Sums of squares for a spin-½ chain with XZ, ZX, X and Z terms

Each site n ∈ ℤ has a spin ½, with Pauli matrices Xₙ, Yₙ, Zₙ, and

H = Σₙ [−XₙZₙ₊₁ − ZₙXₙ₊₁ − Xₙ − 2 Zₙ].

Bound the ground-state energy per site, e, by writing H as a constant plus squares.

Bounds are rounded outwards (lower ones down, upper ones up), but values after ≈ are rounded to the nearest. Gaps come from the printed numbers.

Term by term, e ≥ −5. Anticommuting terms do better: (−X₁Z₂ − 2Z₁)² = 5 and (−Z₁X₂ − X₁)² = 2, so e ≥ −√5 − √2 ≥ −3.651.

A square A†A has a nonnegative mean, and a Pauli string's lies in [−1, 1]. Write ≃ for equality once summed over translates.
A = 11 − 4X₂ − 7Z₂ − Y₁Y₂ − 3X₂Z₃ − 3Z₂X₃ has A†A = 205 − 88X₂ − 154Z₂ + 42X₃ + 24Z₃ − 22Y₁Y₂ − 66X₂Z₃ + 18Y₂Y₃ − 66Z₂X₃ ≃ 205 − 46X₁ − 130Z₁ − 66X₁Z₂ − 4Y₁Y₂ − 66Z₁X₂.
The summand of H is then ≃ (1/66) A†A − 205/66 − (10/33) X₁ − (1/33) Z₁ + (2/33) Y₁Y₂, so e ≥ −205/66 − 10/33 − 1/33 − 2/33 = −7/2 ≈ −3.5000.

A better choice:
B = 10 − 4X₂ − 6Z₂ − 2X₁Z₂ − 3X₂Z₃ has B†B = 165 + 24X₁ − 80X₂ − 120Z₂ + 24Z₃ − 40X₁Z₂ − 60X₂Z₃ ≃ 165 − 56X₁ − 96Z₁ − 100X₁Z₂.
C = 8 − 3X₂ − 5Z₂ − 2Z₁X₂ − 2Z₂X₃ has C†C = 106 + 12Z₁ − 48X₂ − 80Z₂ + 20X₃ − 32Z₁X₂ − 32Z₂X₃ ≃ 106 − 28X₁ − 68Z₁ − 64Z₁X₂.
The summand of H is then ≃ 0.01 B†B + 0.0153 C†C − 3.2718 − 0.0116 X₁ + 0.0004 Z₁ − 0.0208 Z₁X₂, so e ≥ −3.2718 − 0.0116 − 0.0004 − 0.0208 = −3.3046.

Matrix-product states of bond dimension χ give e ≤ −3.237794 (χ = 2) and −3.237825 (χ = 4 to 32). From its unrounded means, the best has ⟨B†B⟩ = 2.46 and ⟨C†C⟩ = 1.81. With their weights these contribute 0.0246 + 0.0277 = 0.0523 to its excess of about 0.0668 over −3.3046, and the leftover strings the rest. The best product state found has −3.162114, which puts the correlation energy at about 0.075711. Gaps to −3.237825 below are fractions of that.

A semidefinite program finds the best squares built from all strings, of limited length, in a window of sites, with leftover terms of H bounded by their size:

most factors | most sites spanned | window | strings | e ≥ | gap | time
1 | 1 | 4 | 13 | −3.283 | 60% | 0.02 s
1 | 1 | 12 | 37 | −3.277 | 52% | 0.04 s
2 | 2 | 4 | 40 | −3.2398 | 2.6% | 0.04 s
2 | 2 | 10 | 112 | −3.237838 | 0.017% | 0.5 s
2 | 3 | 6 | 100 | −3.237896 | 0.094% | 0.3 s
3 | 3 | 4 | 112 | −3.2398 | 2.6% | 0.2 s
3 | 3 | 6 | 208 | −3.237895 | 0.092% | 3 s
2 | 3 | 10 | 184 | −3.237827 | 0.0026% | 2 s

So −3.237827 ≤ e ≤ −3.237825. The lower bound comes from the row (2, 3, 10), by a separate certificate that is not printed. The row (2, 2, 10) falls from −3.237838 to −3.23815 when the squares may not use Yₙ anywhere, −3.237885 without Xₙ, −3.237880 without XₙXₙ₊₁, −3.237870 without ZₙZₙ₊₁ and −3.237864 without Zₙ. Dropping the identity, XₙZₙ₊₁ or ZₙXₙ₊₁ alone costs at most 0.000006. Other strings, which it uses no more than these, were not tested.

uncertified mean | best row's optimum | trial state
XₙZₙ₊₁ | 0.553 | 0.553
ZₙXₙ₊₁ | 0.553 | 0.553
Xₙ | 0.614 | 0.614
Zₙ | 0.759 | 0.759